Raising a lower bound with T1 and T2 operators, a few at a time: 4 electrons in 4 orbitals of malononitrile with its C3–H6 and C3–H7 bonds stretched to 2.30 Å

Malononitrile (C₃H₂N₂, SMILES N#CCC#N, with its heavy atoms numbered from the left), with its C3–H6 and C3–H7 bonds stretched from 1.10 to 2.30 Å. We keep 4 electrons in 4 localized RHF/6-31G orbitals, and freeze the other 30. Filled in the mean field: 1 = σ(H6–C3–H7), 2 = σ′(H6–C3–H7). Empty: 3 = σ*(C3–H6), 4 = σ*(C3–H7).

Let a_p and b_p remove an up and a down electron from orbital p, and E_pq = a_p†a_q + b_p†b_q. Then H = Σ h_pq E_pq + ½ Σ (pq|rs) (E_pq E_rs − δ_qr E_ps) is defined by these rounded integrals, with h_pq = h_qp and (pq|rs) = (qp|rs) = (rs|pq). Any others are set to zero. That can drop small repulsion integrals. With that and the rounding, this H is only a model of the active space. Energies are in millihartree.
h11 = −1602, h22 = −1341, h33 = −1251, h44 = −1251, h13 = −151, h14 = −151, h23 = −121, h24 = 121, h34 = 8
(11|11) = 451, (11|22) = 341, (11|33) = 376, (11|44) = 376, (22|22) = 325, (22|33) = 339, (22|44) = 339, (33|33) = 469, (33|44) = 273, (44|44) = 469
(12|12) = 74, (13|13) = 80, (14|14) = 80, (23|23) = 100, (24|24) = 100, (34|34) = 20
(11|13) = 81, (11|14) = 81, (11|23) = 51, (11|24) = −51, (11|34) = −5, (22|13) = 16, (22|14) = 16, (22|23) = 17, (22|24) = −17, (22|34) = −8, (33|12) = 78, (33|13) = 14, (33|14) = 46, (33|23) = −33, (33|24) = −78, (33|34) = −7, (44|12) = −78, (44|13) = 46, (44|14) = 14, (44|23) = 78, (44|24) = 33, (44|34) = −7
(12|13) = −3, (12|14) = 3, (12|23) = −39, (12|24) = −39, (13|14) = 36, (13|23) = 71, (13|24) = −22, (13|34) = −13, (14|23) = 22, (14|24) = −71, (14|34) = −13, (23|24) = −11, (23|34) = −28, (24|34) = 28

E₀ is the lowest energy of this finite-basis H for N↑ = 2 up and N↓ = 2 down electrons. Write u_p = a_p†a_p and d_p = b_p†b_p for the occupations. ⟨H⟩ is linear in the moments, the expectation values of normal-ordered products, which make up the reduced density matrices (RDMs). As H is real, we can take the state to be real, so that a product and its adjoint have the same moment. We also average every state over exchanging up and down, so that ⟨d1⟩ = ⟨u1⟩ and so on. Minimizing ⟨H⟩ over all values of the moments that meet a chosen set of necessary conditions is a semidefinite program, and gives a lower bound (the variational 2-RDM method, or bootstrap).

The N-representability conditions that we impose are:
- Sum rules: ⟨(N↑ − 2)X⟩ = ⟨(N↓ − 2)X⟩ = 0, where X is 1, a_p†a_q or b_p†b_q.
- The square O†O has ⟨O†O⟩ ≥ 0 for every real combination O of the operators in a chosen basis, so that their moment matrix ⟨A†B⟩ is positive semidefinite. It has a block for each way of changing N↑ and N↓, up to exchanging them: a†a (with b†b and 1), a†b, aa, ba, a†a†, a†b†, a and a†. Complete blocks give the P (pair), Q (hole pair) and G (particle–hole) conditions.

For a cubic operator O, the three-body terms cancel in the anticommutator {O†, O} = O†O + OO†, which we take as its square. So ⟨{O†, O}⟩ ≥ 0 is one more condition on the same moments (Erdahl). Cubic operators in the basis get blocks of their own, with entries ⟨{A†, B}⟩. The blocks are a†aa (with b†ba) and b†aa, which if complete give the T2 condition, and aaa and baa, which give T1.

This H is small enough to diagonalize, so we do that first. To make a trial state, we take the main kets of the exact lowest state, and optimize and round their amplitudes. This trial state, which we don't normalize, gives an upper bound. In its kets, pq creates the singlet pair a_p†b_q† + a_q†b_p†, and pp creates a_p†b_p†.
ψ = 500|11 22⟩ − 107|11 33⟩ − 106|11 44⟩ + 87|12 33⟩ − 87|12 44⟩ − 71|22 44⟩ − 70|22 33⟩ + 58|33 44⟩ − 35|22 34⟩ − 31|14 22⟩ − 30|13 22⟩ + 19|14 33⟩ + 18|13 44⟩ − 10|23 44⟩ + 10|24 33⟩ − 9|11 24⟩ + 8|11 23⟩ + 5|13 24⟩
Its energy is U ≈ −4014.908, and its correlation energy, counted from its first ket, is 121. The orbitals hold 1.79, 1.74, 0.24 and 0.24 electrons, each rounded separately. By the gap we mean U minus the lower bound, and by a gain or loss a rise or fall of the lower bound. We also use E₀ to judge our progress and decide when to stop.

We start with every linear and quadratic operator in the basis. The bound is then −4017.664.

At each step we look for single operators or small groups that would rule out the current minimizer, and shortlist them, mainly by cheap estimates that use ψ. We try each candidate by solving again, and keep the one that raises the bound most per operator. Those that we show or work through are picked afterwards: the winner, and a sample that favours large gains and violations. Choices are made before rounding, and ties or very near ties are broken arbitrarily. Gains, losses and computed bounds follow from the rounded gaps, so a very small gain or loss shows as zero. Moments, matrix entries, weights and other diagnostics are each rounded from unrounded values, so they can disagree in the last digits, or show as zero when small. Numbers are computed in floating point unless they are called proved. Proved bounds are rounded outwards, and the windows between them come from the printed numbers, as do percentages. By the minimizer we mean the optimal moments, taken near their analytic centre if they aren't unique.

The dual solution is a certificate: it writes ⟨H⟩ as the bound plus nonnegative terms, such as weighted squares. A term's slack is its value in ψ, so the slacks add up to the gap and show where the bound, or ψ, falls short. In a tight certificate, an operator's square can therefore have a large weight only if the operator nearly annihilates ψ. A certificate's split into squares isn't unique, so squares that we quote in different places can come from different splits.

Step 1. The gap is 2.756. We try 22 candidates, and show 5.
Slack in each block or other part of the certificate, leaving out any that rounds to zero: a†a 1.54, a†b 0.84, aa 0.02, ba 0.22, a†a† 0.02, a†b† 0.12.
Terms with most slack, taking at most one from each block: the square of a1†a4 + b1†b4 + 0.99 a1†a3 + 1.24 + … with weight 49 has 0.5; the square of a2†b4 + 0.97 a2†b3 − 0.83 a4†b4 + 0.78 a3†b3 + … with weight 18 has 0.5; the square of b4a3 + b3a4 + 0.92 b3a3 − 0.81 b3a2 + … with weight 7.1 has 0.11.
Gains from some candidates: b1†a2a1, b2†a3a1 and b2†a4a1 → 0.163; b1†a3a2, b2†a3a1 and b2†a4a1 → 0.046; b1†a4a3, b3†a3a1 and b4†a4a1 → 0.252; b1†a4a3 and b4†a4a1 → 0.041; b1a2a1, b4a3a2 and b3a4a2 → 0.252.
A larger group can help where its members can't. So when progress is slow, we may also add many of a block's operators at once, and repeatedly drop those that the certificate needs least. Of the groups along the way that are small enough for one step (never over 14) and keep over 15% of the gain that the pruning starts with, we take the one that gains most per operator. Blocks that are hardly violated or lack fewer than four operators are left out. A dash means that the operators added gain too little to be worth pruning, or that pruning left no such group. In block a†aa the pruning starts from only 64 of the missing operators.
block | lowest eigenvalue if complete | missing operators | gain from all | group left by pruning | its gain | per operator
a†aa | −0.025 | 88 | 2.654 | u3a2, a3†a4a2, b1†b3a1, b1†b2a2, b1†b4a2, b2†b3a1, b2†b4a1, b2†b4a4, b4†b1a1, b4†b3a2, d4a2, b4†b3a4 | 0.320 | 0.027
b†aa | −0.013 | 24 | 2.529 | b1†a2a1, b1†a3a2, b1†a4a2, b2†a3a2, b2†a4a2, b2†a4a3, b3†a2a1, b3†a4a1, b3†a3a2, b3†a4a3, b4†a2a1, b4†a3a1, b4†a4a2, b4†a4a3 | 1.754 | 0.125
baa | −0.013 | 24 | 2.529 | b2a2a1, b3a2a1, b4a2a1, b1a3a1, b2a3a1, b4a3a1, b1a4a1, b2a4a1, b3a4a1, b3a3a2, b4a4a2, b1a4a3, b3a4a3, b4a4a3 | 1.754 | 0.125
We keep b1†a2a1, b1†a3a2, b1†a4a2, b2†a3a2, b2†a4a2, b2†a4a3, b3†a2a1, b3†a4a1, b3†a3a2, b3†a4a3, b4†a2a1, b4†a3a1, b4†a4a2 and b4†a4a3.

If a square averages to −v at the minimizer, forcing it up to zero should raise the bound by about kv²/2, where k is its stiffness. A new operator often gains more than that, since it allows other squares too. One extra solve gives the stiffness of every square: 1/k = gᵀ(∇²Φ)⁻¹g, where g is the gradient of that average with respect to the independent moments, and Φ = −μ Σ log det is the interior-point solver's barrier, summed over the blocks and scalar inequalities, at the central path's point with μ = gap/200.

Step 2. The gap is 1.002. We try 20 candidates, and show 7.
The minimizer has ⟨u3d4⟩ = 0.0197 (0.0169 in ψ) and ⟨d3a2†a4⟩ = 0.0055 (0.0045 in ψ; coefficient −312 in ⟨H⟩, counting every term with this moment). For A = b3†a4a3, B = b3†a3a2, C = b3†a4a2 and D = b2†a4a3,
⟨{A†, A}⟩ = ⟨u3⟩ + ⟨u3u4⟩ − ⟨u3d3⟩ − ⟨u3d4⟩ = 0.00500
⟨{A†, B}⟩ = −⟨u3a2†a4⟩ + ⟨d3a2†a4⟩ = 0.00232, ⟨{B†, B}⟩ = ⟨u3⟩ + ⟨u2u3⟩ − ⟨u2d3⟩ − ⟨u3d3⟩ = 0.0081
⟨{A†, C}⟩ = ⟨u4a2†a3⟩ − ⟨d3a2†a3⟩ = −0.0082, ⟨{B†, C}⟩ = ⟨u2a3†a4⟩ − ⟨d3a3†a4⟩ = 0.0147, ⟨{C†, C}⟩ = ⟨u3⟩ + ⟨u2u4⟩ − ⟨u2d3⟩ − ⟨u3d4⟩ = 0.0984
⟨{A†, D}⟩ = ⟨a2†a3⟩ − ⟨d3a2†a3⟩ − ⟨d4a2†a3⟩ = 0.0154, ⟨{B†, D}⟩ = ⟨a2†b2†b4a3⟩ = 0.0152, ⟨{C†, D}⟩ = −⟨a2†b2†b3a3⟩ = 0.184, ⟨{D†, D}⟩ = ⟨u2⟩ − ⟨u2d3⟩ − ⟨u2d4⟩ + ⟨u3u4⟩ = 0.794
So O = A − 0.7B + 0.34C − 0.1D has ⟨{O†, O}⟩ = −0.0010, against 0.00065 in ψ.
Adding b3†a4a2 would give the enlarged matrix the lowest eigenvalue −0.0025, whose eigenvector's square has stiffness 23000, which suggests a gain of 0.072. It gains 0.117.
Other candidates:
add | lowest eigenvector of the enlarged matrix | eigenvalue −v | eigenvector's square in ψ | k | kv²/2 | gain
b1†a4a1 | 0.6 b1†a4a2 − 0.5 b1†a4a1 − 0.4 b4†a4a3 + 0.4 b2†a4a2 + … | −0.0024 | 0.00029 | 25000 | 0.072 | 0.079
b2†a2a1 | 0.8 b2†a2a1 + 0.4 b3†a3a2 − 0.4 b4†a4a2 − 0.2 b3†a4a1 + … | −0.0025 | 0.00034 | 25000 | 0.078 | 0.112
b2†a3a1 | 0.7 b2†a3a1 + 0.6 b1†a3a2 − 0.3 b4†a4a3 − 0.2 b1†a4a2 + … | −0.0064 | 0.00019 | 8000 | 0.16 | 0.268
b2†a4a1 | 0.7 b2†a4a1 + 0.6 b1†a4a2 − 0.3 b3†a4a3 − 0.2 b1†a3a2 + … | −0.0064 | 0.00024 | 8000 | 0.16 | 0.268
b4†a4a1 | 0.6 b4†a4a1 + 0.5 b4†a4a3 + 0.4 b1†a2a1 + 0.3 b3†a4a3 + … | −0.0017 | 0.00033 | 20000 | 0.029 | 0.065
b1a3a1, b1a4a1, b2a4a3 | b2a4a3 − 0.1 b1a3a1 − 0.1 b1a4a1 | −0.00026 | 0.00036 | 20000 | 0.001 | 0.001
We keep b2†a3a1, which takes two electrons from σ(H6–C3–H7) and σ*(C3–H6) and puts one into σ′(H6–C3–H7). The new certificate has b2†a3a1 in the square of b3†a4a3 + 0.91 b1†a3a2 − 0.81 b4†a4a3 + 0.77 b2†a3a1 − 0.6 b2†a4a2 + …, with weight 43, and its cross terms with b2†a3a1 supply −39 of the coefficient −88 of ⟨a1†a3†a4a2⟩ in ⟨H⟩.

Step 3. The gap is 0.734. We try 13 candidates.
As a check, we then solve for each operator not yet in block b†aa, with these gains: b1†a3a1 → 0.018; b1†a4a1 → 0.012; b1†a4a3 → 0.016; b2†a2a1 → 0.029; b2†a4a1 → 0.102; b3†a3a1 → 0.014; b3†a4a2 → 0.090; b4†a4a1 → 0.014; b4†a3a2 → 0.064.
The best of these is also the best of our candidates. We keep b2†a4a1, which takes two electrons from σ(H6–C3–H7) and σ*(C3–H7) and puts one into σ′(H6–C3–H7).

Step 4. The gap is 0.632. We try 13 candidates, and show 7.
Slack by part: a†a 0.30, a†b 0.02, ba 0.10, a†b† 0.08, b†aa 0.13.
(a) The minimizer has ⟨u3d4⟩ = 0.0185 (0.0169 in ψ) and ⟨d3a2†a4⟩ = 0.0055 (0.0045 in ψ; coefficient −312 in ⟨H⟩). For A = b3†a4a3, B = b3†a3a2, C = b3†a4a2 and D = b2†a4a3,
⟨{A†, A}⟩ = ⟨u3⟩ + ⟨u3u4⟩ − ⟨u3d3⟩ − ⟨u3d4⟩ = 0.00555
⟨{A†, B}⟩ = −⟨u3a2†a4⟩ + ⟨d3a2†a4⟩ = 0.00191, ⟨{B†, B}⟩ = ⟨u3⟩ + ⟨u2u3⟩ − ⟨u2d3⟩ − ⟨u3d3⟩ = 0.00789
⟨{A†, C}⟩ = ⟨u4a2†a3⟩ − ⟨d3a2†a3⟩ = −0.00813, ⟨{B†, C}⟩ = ⟨u2a3†a4⟩ − ⟨d3a3†a4⟩ = 0.01521, ⟨{C†, C}⟩ = ⟨u3⟩ + ⟨u2u4⟩ − ⟨u2d3⟩ − ⟨u3d4⟩ = 0.0986
⟨{A†, D}⟩ = ⟨a2†a3⟩ − ⟨d3a2†a3⟩ − ⟨d4a2†a3⟩ = 0.0161, ⟨{B†, D}⟩ = ⟨a2†b2†b4a3⟩ = 0.0146, ⟨{C†, D}⟩ = −⟨a2†b2†b3a3⟩ = 0.1811, ⟨{D†, D}⟩ = ⟨u2⟩ − ⟨u2d3⟩ − ⟨u2d4⟩ + ⟨u3u4⟩ = 0.790
So O = A − 0.7B + 0.36C − 0.09D has ⟨{O†, O}⟩ = −0.00039, against 0.00063 in ψ.
Adding b3†a4a2 would give eigenvalue −0.0017 and stiffness 34000, so we expect 0.049. It gains 0.082.
(b) For A = b2a4a1, B = b1a4a2 and C = b4a2a1,
⟨{A†, A}⟩ = 1 − ⟨u1⟩ − ⟨u2⟩ − ⟨u4⟩ + ⟨u1u4⟩ + ⟨u1d2⟩ + ⟨u2d4⟩ = 0.04383
⟨{A†, B}⟩ = ⟨a1†b2†b1a2⟩ = 0.04350, ⟨{B†, B}⟩ = 1 − ⟨u1⟩ − ⟨u2⟩ − ⟨u4⟩ + ⟨u1d2⟩ + ⟨u1d4⟩ + ⟨u2u4⟩ = 0.04673
⟨{A†, C}⟩ = ⟨a2†b4†b2a4⟩ = 0.00044, ⟨{B†, C}⟩ = −⟨a1†b4†b1a4⟩ = −0.00432, ⟨{C†, C}⟩ = 1 − ⟨u1⟩ − ⟨u2⟩ − ⟨u4⟩ + ⟨u1u2⟩ + ⟨u1d4⟩ + ⟨u2d4⟩ = 0.00555
So O = A − B − 0.8C has ⟨{O†, O}⟩ = −0.00050, against 0.00019 in ψ.
Adding b4a2a1, b2a4a1 and b1a4a2 would give eigenvalue −0.00019 and stiffness 120000, so we expect 0.002. They gain 0.002, though none of them helps alone.
Gains from other candidates: b1†a4a1 → 0.033; b1†a4a3 → 0.013; b3†a3a1 → 0.021; b4†a4a1 → 0.021; b4†a3a2 → 0.082.
We keep b3†a4a2, which takes two electrons from σ′(H6–C3–H7) and σ*(C3–H7) and puts one into σ*(C3–H6). The new certificate has b3†a4a2 in the square of b2†a4a2 + 0.74 b1†a4a2 − 0.46 b3†a4a3 − 0.33 b3†a4a2 + …, with weight 78, and its cross terms with b3†a4a2 supply 52 of the coefficient 68 of ⟨d2a2†a3⟩ in ⟨H⟩.

Step 5. The gap is 0.550. We try 14 candidates, and show 7.
Terms with most slack: the square of a1†a3 + b1†b3 + 0.99 a2†a3 + 0.99 b2†b3 + … with weight 37 has 0.15; the square of b4a4 − 0.67 b3a3 − 0.26 b2a1 − 0.26 b1a2 + … with weight 119 has 0.07; the square of b2†a4a2 + 0.68 b1†a4a2 − 0.67 b2†a3a2 − 0.59 b3†a3a2 + … with weight 59 has 0.05.
(a) The minimizer has ⟨u3d4⟩ = 0.0182 (0.0169 in ψ) and ⟨d4a2†a3⟩ = −0.0055 (−0.0047 in ψ; coefficient 312 in ⟨H⟩). For A = b4†a4a3, B = b4†a4a2, C = b4†a3a2 and D = b2†a4a3,
⟨{A†, A}⟩ = ⟨u4⟩ + ⟨u3u4⟩ − ⟨u3d4⟩ − ⟨u4d4⟩ = 0.00540
⟨{A†, B}⟩ = ⟨u4a2†a3⟩ − ⟨d4a2†a3⟩ = 0.00194, ⟨{B†, B}⟩ = ⟨u4⟩ + ⟨u2u4⟩ − ⟨u2d4⟩ − ⟨u4d4⟩ = 0.0077
⟨{A†, C}⟩ = −⟨u3a2†a4⟩ + ⟨d4a2†a4⟩ = −0.00859, ⟨{B†, C}⟩ = ⟨u2a3†a4⟩ − ⟨d4a3†a4⟩ = 0.01494, ⟨{C†, C}⟩ = ⟨u4⟩ + ⟨u2u3⟩ − ⟨u2d4⟩ − ⟨u3d4⟩ = 0.0993
⟨{A†, D}⟩ = ⟨a2†a4⟩ − ⟨d3a2†a4⟩ − ⟨d4a2†a4⟩ = −0.0145, ⟨{B†, D}⟩ = −⟨a2†b2†b4a3⟩ = −0.0140, ⟨{C†, D}⟩ = ⟨a2†b2†b4a4⟩ = −0.1821, ⟨{D†, D}⟩ = ⟨u2⟩ − ⟨u2d3⟩ − ⟨u2d4⟩ + ⟨u3u4⟩ = 0.789
So O = A − 0.7B + 0.36C + 0.09D has ⟨{O†, O}⟩ = −0.00064, against 0.00084 in ψ.
Adding b4†a3a2 would give eigenvalue −0.0020 and stiffness 35000, so we expect 0.070. It gains 0.096.
(b) The minimizer has ⟨u4⟩ = 0.1190 (0.1183 in ψ). For A = b2a4a1, B = b1a4a2 and C = b4a2a1,
⟨{A†, A}⟩ = 1 − ⟨u1⟩ − ⟨u2⟩ − ⟨u4⟩ + ⟨u1u4⟩ + ⟨u1d2⟩ + ⟨u2d4⟩ = 0.04525
⟨{A†, B}⟩ = ⟨a1†b2†b1a2⟩ = 0.044279, ⟨{B†, B}⟩ = 1 − ⟨u1⟩ − ⟨u2⟩ − ⟨u4⟩ + ⟨u1d2⟩ + ⟨u1d4⟩ + ⟨u2u4⟩ = 0.04749
⟨{A†, C}⟩ = ⟨a2†b4†b2a4⟩ = 0.00075, ⟨{B†, C}⟩ = −⟨a1†b4†b1a4⟩ = −0.00409, ⟨{C†, C}⟩ = 1 − ⟨u1⟩ − ⟨u2⟩ − ⟨u4⟩ + ⟨u1u2⟩ + ⟨u1d4⟩ + ⟨u2d4⟩ = 0.00540
So O = A − B − 0.9C has ⟨{O†, O}⟩ = −0.00016, against 0.000048 in ψ.
Adding b4a2a1, b2a4a1 and b1a4a2 would give eigenvalue −0.000053 and stiffness 130000, so we expect less than 0.001. They gain 0.000.
Gains from other candidates: b1†a3a1 → 0.047; b1†a4a1, b2†a2a1 and b4†a4a1 → 0.260; b1†a4a3 → 0.005; b2†a2a1 → 0.056; b4†a4a1 → 0.065.
We keep b4†a3a2, which takes two electrons from σ′(H6–C3–H7) and σ*(C3–H6) and puts one into σ*(C3–H7).

Step 6. The gap is 0.454. We try 11 candidates, and show 6.
Slack by part: a†a 0.224, a†b 0.014, ba 0.063, a†b† 0.070, b†aa 0.083.
add | eigenvector | −v | in ψ | k | kv²/2 | gain
b1†a3a1 | 0.6 b1†a3a1 − 0.6 b1†a2a1 − 0.4 b2†a3a1 − 0.3 b4†a3a1 + … | −0.0010 | 0.00018 | 140000 | 0.070 | 0.133
b1†a3a1, b1†a4a3, b3†a3a1 | 0.5 b1†a3a1 + 0.4 b3†a3a1 − 0.4 b1†a2a1 − 0.4 b2†a3a1 + … | −0.0017 | 0.00007 | 110000 | 0.16 | 0.219
b1†a4a1 | 0.6 b1†a4a1 + 0.6 b1†a2a1 + 0.4 b2†a4a1 − 0.3 b3†a4a1 + … | −0.0010 | 0.00014 | 140000 | 0.070 | 0.133
b1†a4a1, b1†a4a3, b4†a4a1 | 0.5 b1†a4a1 + 0.4 b4†a4a1 + 0.4 b1†a2a1 + 0.4 b2†a4a1 + … | −0.0017 | 0.00005 | 110000 | 0.16 | 0.219
b1†a4a3 | 0.4 b1†a2a1 + 0.3 b2†a3a2 − 0.3 b2†a4a2 − 0.05 b1†a4a3 + … | −0.00016 | 0.000011 | 320000 | 0.004 | 0.008
b3†a3a1 | 0.5 b3†a3a2 − 0.5 b3†a3a1 − 0.4 b3†a4a3 − 0.3 b3†a4a2 + … | −0.00084 | 0.00015 | 210000 | 0.074 | 0.100
We keep b1†a3a1, which takes two electrons from σ(H6–C3–H7) and σ*(C3–H6) and puts one into σ(H6–C3–H7).

Step 7. The gap is 0.321. We try 9 candidates, and show 6.
Slack by part: a†a 0.125, a†b 0.011, ba 0.046, a†b† 0.067, b†aa 0.072.
Terms with most slack: the square of a2†a3 + b2†b3 + a1†a4 + b1†b4 + … with weight 29 has 0.12; the square of b2†a4a2 + 0.99 b1†a2a1 + 0.92 b1†a4a2 − 0.86 b3†a4a2 + … with weight 33 has 0.041.
add | eigenvector | −v | in ψ | k | kv²/2 | gain
b1†a4a1, b1†a4a3, b4†a4a1 | 0.5 b4†a4a1 − 0.4 b4†a4a3 + 0.3 b1†a4a1 + 0.3 b1†a2a1 + … | −0.0015 | 0.00003 | 57000 | 0.064 | 0.093
b1†a4a3 | 0.4 b4†a3a1 − 0.4 b1†a3a1 + 0.3 b4†a3a2 − 0.08 b1†a4a3 + … | −0.00075 | 0.000056 | 160000 | 0.045 | 0.068
b1†a4a3, b4†a4a1 | 0.6 b4†a4a1 − 0.4 b4†a4a3 + 0.3 b1†a4a2 + 0.3 b4†a3a1 + … | −0.0012 | 0.00005 | 70000 | 0.050 | 0.090
b2†a2a1 | 0.6 b2†a2a1 + 0.4 b1†a3a2 − 0.4 b1†a4a2 − 0.3 b2†a4a1 + … | −0.00062 | 0.000035 | 120000 | 0.023 | 0.044
b3†a3a1 | 0.6 b3†a3a2 − 0.4 b3†a3a1 − 0.3 b4†a3a1 + 0.3 b1†a3a2 + … | −0.00031 | 0.000030 | 360000 | 0.017 | 0.025
b4†a4a1 | 0.5 b4†a4a1 + 0.4 b1†a4a2 + 0.3 b2†a4a2 + 0.3 b4†a4a2 + … | −0.00054 | 0.000057 | 150000 | 0.022 | 0.040
We keep b1†a4a3, which takes two electrons from σ*(C3–H6) and σ*(C3–H7) and puts one into σ(H6–C3–H7).

Step 8. The gap is 0.253. We try 7 candidates, and show 4.
add | eigenvector | −v | in ψ | k | kv²/2 | gain
b1†a4a1 | 0.6 b1†a4a1 + 0.5 b2†a4a1 + 0.4 b1†a2a1 + 0.4 b2†a4a2 + … | −0.00031 | 0.000022 | 170000 | 0.008 | 0.017
b2†a2a1 | 0.6 b2†a2a1 − 0.4 b1†a4a2 + 0.3 b1†a3a2 + 0.3 b1†a2a1 + … | −0.00024 | 0.000022 | 310000 | 0.009 | 0.019
b3†a3a1 | 0.7 b3†a3a1 − 0.4 b3†a3a2 + 0.3 b2†a3a2 + 0.3 b3†a4a3 + … | −0.00025 | 0.000040 | 300000 | 0.009 | 0.018
b4†a4a1 | 0.7 b4†a4a1 + 0.5 b2†a4a2 + 0.4 b1†a4a2 − 0.2 b4†a4a3 + … | −0.00040 | 0.000032 | 180000 | 0.014 | 0.022
We keep b4†a4a1, which takes two electrons from σ(H6–C3–H7) and σ*(C3–H7) and puts one into σ*(C3–H7). To see why b4†a4a1 and b1†a4a3 go together, note that (b4†a4a1)†|22 34⟩ = −(b1†a4a3)†|11 22⟩. These kets have amplitudes −35 and 500 in ψ, so they cancel in the adjoint of b4†a4a1 − 0.07 b1†a4a3. Its square averages to 0.00069 in ψ, against 0.0045 for b4†a4a1 alone. The new certificate has b4†a4a1 in the square of b1†a2a1 + 0.78 b4†a4a1 + 0.68 b2†a4a2 + 0.68 b1†a4a2 + …, with weight 60, and its cross terms with b4†a4a1 supply −63 of the coefficient −156 of ⟨a1†b2†b4a2⟩ in ⟨H⟩.

Step 9. The gap is 0.231. We try 4 candidates, and show 3.
Slack by part: a†a 0.106, a†b 0.009, ba 0.025, a†b† 0.045, b†aa 0.046.
add | eigenvector | −v | in ψ | k | kv²/2 | gain
b3†a3a1 | 0.7 b3†a3a1 − 0.4 b4†a4a1 + 0.4 b2†a3a2 − 0.3 b1†a3a2 + … | −0.00010 | 0.000061 | 340000 | 0.002 | 0.003
b1†a4a1 | 0.6 b1†a4a1 + 0.5 b1†a2a1 + 0.4 b2†a4a2 + 0.3 b1†a3a1 + … | −0.000058 | 0.000031 | 450000 | 0.001 | 0.003
b2†a2a1 | 0.5 b2†a2a1 + 0.5 b1†a3a1 + 0.4 b1†a3a2 − 0.3 b4†a4a1 + … | −0.000051 | 0.000014 | 640000 | 0.001 | 0.003
We keep b3†a3a1, which takes two electrons from σ(H6–C3–H7) and σ*(C3–H6) and puts one into σ*(C3–H6). Note that (b3†a3a1)†|22 34⟩ = (b1†a4a3)†|11 22⟩. These kets have amplitudes −35 and 500 in ψ, so they cancel in the adjoint of b3†a3a1 + 0.07 b1†a4a3. Its square averages to 0.00049 in ψ, against 0.0043 for b3†a3a1 alone. The new certificate has b3†a3a1 in the square of b1†a2a1 − 0.87 b3†a3a1 + 0.84 b4†a4a2 − 0.69 b2†a3a2 + …, with weight 39, and its cross terms with b3†a3a1 supply −46 of the coefficient −156 of ⟨a1†b2†b3a2⟩ in ⟨H⟩.

At step 9 we also tried adding many operators at once and pruning them, but got no better small group. With 22 operators added, the bound is −4015.136 and the gap is 0.228. We stop here, after trying two more steps and undoing them, because they gain little per operator. The first one's best candidate, b1†a4a1, would gain only 0.001. Adding many operators at once and pruning them gives no better small group.

To judge what completing one block would gain, we can add up kv²/2 over the negative eigenvectors that it would have at the last minimizer:
block | lowest eigenvalue | Σ kv²/2 | gain
a†aa | −0.00074 | 0.061 | 0.133
b†aa | −0.000029 | <0.001 | 0.001
aaa | 0 | 0 | 0.000
baa | −0.000029 | <0.001 | 0.001
Completing every cubic block would leave a gap of 0.095.

To see which of the first 8 choices still matter, we take each out of the final basis in turn:
operators | gain when added | loss if removed now
b1†a2a1, b1†a3a2, b1†a4a2, b2†a3a2, b2†a4a2, b2†a4a3, b3†a2a1, b3†a4a1, b3†a3a2, b3†a4a3, b4†a2a1, b4†a3a1, b4†a4a2, b4†a4a3 | 1.754 | 2.147
b2†a3a1 | 0.268 | 0.039
b2†a4a1 | 0.102 | 0.010
b3†a4a2 | 0.082 | 0.020
b4†a3a2 | 0.096 | 0.045
b1†a3a1 | 0.133 | 0.014
b1†a4a3 | 0.068 | 0.045
b4†a4a1 | 0.022 | 0.007

The sum-of-squares certificate for the conditions that we chose, rounded to rational numbers and verified in exact arithmetic, proves E₀ ≥ −4015.136. These are some of its main squares:
weight | operator | slack
219 | b1†a2a1 + 0.26 b4†a4a2 + 0.25 b2†a3a1 + 0.25 b1†a4a2 + … | 0.015
150 | b2†a3a2 − 0.59 b1†a3a2 + 0.48 b4†a4a3 + 0.37 b4†a3a2 + … | 0.004
123 | b2†a4a2 + 0.63 b1†a4a2 − 0.61 b3†a4a3 − 0.43 b3†a4a2 + … | 0.016
82 | b3†a3a2 − 0.64 b4†a3a1 + 0.53 b1†a3a2 − 0.49 b4†a3a2 + … | 0.003
55 | b4†a4a2 − 0.69 b3†a4a2 + 0.67 b3†a4a1 − 0.57 b4†a4a3 + … | 0.005
36 | b3†a4a3 − 0.76 b4†a4a3 + 0.67 b1†a3a2 + 0.66 b3†a3a1 + … | 0.004

With the trial state, we have proved −4015.136 ≤ E₀ ≤ −4014.908, a window of 0.228, or 0.19% of ψ's correlation energy. Our earlier diagonalization gave E₀ ≈ −4014.951, so the lower bound is off by 0.185 and the upper by 0.043.